The Jordan–Wigner solution of the XY model in a field on an open chain of four sites

Each site has a spin ½ with Pauli matrices X, Y, Z, and a string is a product of these. Enclose the lowest eigenvalue E₀ of
  (a) H = −X₁X₂ − 3X₂X₃ − X₃X₄ − Y₁Y₂ − 2Y₂Y₃ − Y₃Y₄ − Z₁ − 2Z₂ − 2Z₃ − Z₄
  (b) H = X₁X₂ − 3X₂X₃ + X₃X₄ − 3Y₁Y₂ − Y₂Y₃ − 3Y₃Y₄ − Z₁ − Z₂ − Z₃ − Z₄
  (c) H = −X₁X₂ + X₂X₃ − X₃X₄ − Y₁Y₂ − 2Y₂Y₃ − 2Y₃Y₄ − 3Z₁ − 2Z₂ − 3Z₃ − Z₄

Bounds, including intermediate ones, are rounded outwards (lower ones down, upper ones up). Percentages come from the rounded numbers as printed.

(a) Let aⱼ = Z₁⋯Zⱼ₋₁Xⱼ and bⱼ = Z₁⋯Zⱼ₋₁Yⱼ, which all anticommute and square to 1. Then X₁X₂ = ia₂b₁, X₂X₃ = ia₃b₂, X₃X₄ = ia₄b₃, Y₁Y₂ = ia₁b₂, Y₂Y₃ = ia₂b₃, Y₃Y₄ = ia₃b₄, Z₁ = −ia₁b₁, Z₂ = −ia₂b₂, Z₃ = −ia₃b₃, Z₄ = −ia₄b₄. So H = Σ Mⱼₖ iaⱼbₖ. Rotating the a's and the b's separately makes M diagonal, so the levels are Σ ±ε over its singular values ε.

Here M = [[1, −1, 0, 0], [−1, 2, −2, 0], [0, −3, 2, −1], [0, 0, −1, 1]] and MMᵀ = [[2, −3, 3, 0], [−3, 9, −10, 2], [3, −10, 14, −3], [0, 2, −3, 2]], with characteristic polynomial x⁴ − 27x³ + 91x² − 90x + 25 = (x − 1)(x³ − 26x² + 65x − 25). Its roots x = ε² give
  0.68 < ε < 0.69, where x³ − 26x² + 65x − 25 goes from about −0.40 to 0.16
  1.5 < ε < 1.51, where it goes from about 1.0 to −0.11
  4.82 < ε < 4.83, where it goes from about −8.7 to 38
  ε² = 1, so ε = 1
The lowest level is at least −0.69 − 1 − 1.51 − 4.83 = −8.03 and at most −8.000.

So −8.030 ≤ E₀ ≤ −8.000, and the gap 2ε to the next level is at least 1.36. The term-by-term bound, −15, is 87% deeper than this lower bound.

(b) Here M = [[1, −3, 0, 0], [1, 1, −1, 0], [0, −3, 1, −3], [0, 0, 1, 1]] and MMᵀ = [[10, −2, 9, 0], [−2, 3, −4, −1], [9, −4, 19, −2], [0, −1, −2, 2]], with characteristic polynomial x⁴ − 34x³ + 235x² − 490x + 169. Its roots x = ε² give
  0.65 < ε < 0.66, where it goes from about 1.4 to −2.6
  1.79 < ε < 1.8, where it goes from about −1.4 to 2.1
  2.19 < ε < 2.2, where it goes from about 2.7 to −3.7
  5.05 < ε < 5.06, where it goes from about −430 to 749
The lowest level is at least −0.66 − 1.8 − 2.2 − 5.06 = −9.72 and at most −9.680.

So −9.720 ≤ E₀ ≤ −9.680, and the gap 2ε to the next level is at least 1.3. The term-by-term bound, −16, is 65% deeper than this lower bound.

(c) Here M = [[3, −1, 0, 0], [−1, 2, −2, 0], [0, 1, 3, −2], [0, 0, −1, 1]] and MMᵀ = [[10, −5, −1, 0], [−5, 9, −4, 2], [−1, −4, 14, −5], [0, 2, −5, 2]], with characteristic polynomial x⁴ − 35x³ + 351x² − 838x + 121. Its roots x = ε² give
  0.39 < ε < 0.4, where it goes from about 1.5 to −4.2
  1.79 < ε < 1.8, where it goes from about −6.5 to 10
  3.64 < ε < 3.65, where it goes from about 45 to −3.2
  4.27 < ε < 4.28, where it goes from about −103 to 11
The lowest level is at least −0.4 − 1.8 − 3.65 − 4.28 = −10.13 and at most −10.090.

So −10.130 ≤ E₀ ≤ −10.090, and the gap 2ε to the next level is at least 0.78. The term-by-term bound, −17, is 68% deeper than this lower bound.